Closed-form bounds for a C₁₄H₁₄ non-Kekulé diradical with one hexagon in the Hubbard model

The molecule is C₁₄H₁₄, with the SMILES [CH2]C(=C)C([CH2])=CC=Cc1ccccc1. Its 14 carbons, numbered in that order, have one π orbital each, and the 14 bonds are 1–2–3, 4–5, 6–7–…–14, 2–4, 4–6 and 9–14. The Hamiltonian is H = −t Σ hᵢⱼ + U Σ nᵢ↑nᵢ↓, where hᵢⱼ = Σσ (c†ᵢσ cⱼσ + h.c.) hops along a bond. Here t = 1 and U = 2, so energies are in units of t.

We bracket E₀, the lowest energy of this finite lattice model with 14 π electrons, from the bond graph and its spectrum. Working figures are rounded, while bounds come from interval arithmetic.

Bounds are rounded outwards (lower ones down, upper ones up), and working figures to the nearest. Gaps and percentages come from the printed bounds, and a percentage after “at least” is rounded down.

The graph is bipartite, with the seven atoms 1, 3, 4, 7, 9, 11 and 13 on one sublattice and seven on the other, so by Lieb's theorem the ground state has spin 0. Its adjacency matrix A has two zero eigenvalues, and the others are ±x, where y = x² solves y⁶ − 14y⁵ + 74y⁴ − 186y³ + 233y² − 138y + 30 = 0. So x = 2.1753, 2.0421, 1.5202, 1.1260, 1 and 0.7203. Dropping the repulsion gives E₀ ≥ −2Σx ≥ −17.168.

At half filling the repulsion equals Σ(nᵢ − 1)². Give each atom all of its repulsion and half of each hop. Its d neighbours act as one orbital with hopping √d/2, so that star's lowest energy is 0.5 − √(0.25 + d). With three of degree 1, eight of degree 2 and three of degree 3, E₀ ≥ −3×0.6181 − 8×1.0000 − 3×1.3028 = −13.7627.

Langer and Mattis's bound splits H − 7 by spin, into two copies of Tσ + 0.5Σsᵢ(nᵢσ − ½), where Tσ is one spin's hopping and sᵢ = 2nᵢ,−σ − 1 = ±1 is conserved. With s the diagonal matrix of those signs, each is at least −½tr√(A² + 0.25 − 0.5(As + sA)). Changing sign on one sublattice reverses only the last term, so by concavity it can be dropped:
E₀ ≥ 7 − tr√(A² + 0.25) ≈ 7 − 2(2.2320 + 2.1024 + 1.6003 + 1.2320 + 1.1180 + 0.8768) − 2×0.5 = −12.3230, and the certified bound is E₀ ≥ −12.324.

For upper bounds, let the two spins fill the negative levels of −A with opposite staggered potentials ±Δ. At Δ = 0.4, with ω = √(x² + Δ²), each eigenvalue ±x contributes −x²/ω to the hopping energy and Δ/ω to the total staggered moment.

x | eigenvalues | ω | x²/ω | Δ/ω
2.1753 | 2 | 2.212 | 2.139 | 0.181
2.0421 | 2 | 2.081 | 2.004 | 0.192
1.5202 | 2 | 1.572 | 1.470 | 0.254
1.1260 | 2 | 1.195 | 1.061 | 0.335
1.0000 | 2 | 1.077 | 0.929 | 0.371
0.7203 | 2 | 0.824 | 0.630 | 0.485
0.0000 | 2 | 0.400 | 0.000 | 1.000

The hopping energy is −16.466, and the moment per atom is m = 0.4026. Each atom's double occupancy is (1 − mᵢ²)/4, and uneven moments only lower the total, so this spin-density wave's repulsion is at most 7(1 − m²) ≈ 5.865, and E₀ ≤ −10.601. A self-consistent unrestricted determinant reaches −10.773, with |n↑ − n↓| = 0.70 (1, 3), 0.64 (5), 0.45 (6, 8), 0.30 (2, 7), 0.29 (4), 0.19 (10, 14), 0.17 (12) and 0.13 (9, 11, 13) on the atoms in brackets.

A product of singlets puts the six-electron ground state on the hexagon {9, 10, 11, 12, 13, 14} (at most −5.4094) and the two-electron one on 2–3, 4–6 and 7–8 (1 − √5 = −1.2361 each), and leaves one electron on each of atoms 1 and 5. The other five bonds average to zero, so E₀ ≤ −9.117.

With the unrestricted determinant, −12.324 ≤ E₀ ≤ −10.773, a gap of 14% of that state's binding energy from separate atoms. A matrix-product state of bond dimension 200 reaches −11.572, so at least 51% of that gap is on the upper side. Redoing the closed-form constructions at other U gives:

U | E₀ ≥ | ≤ spin-density wave | ≤ product of singlets | gap to the best of these
0.5 | −15.744 | −15.460 | −12.571 | 1.8%
1 | −14.469 | −13.777 | −11.285 | 5.0%
4 | −9.281 | −6.441 | −6.153 | 44%
8 | −5.966 | −3.423 | −3.464 | 72%
16 | −3.333 | −1.740 | −1.798 | 85%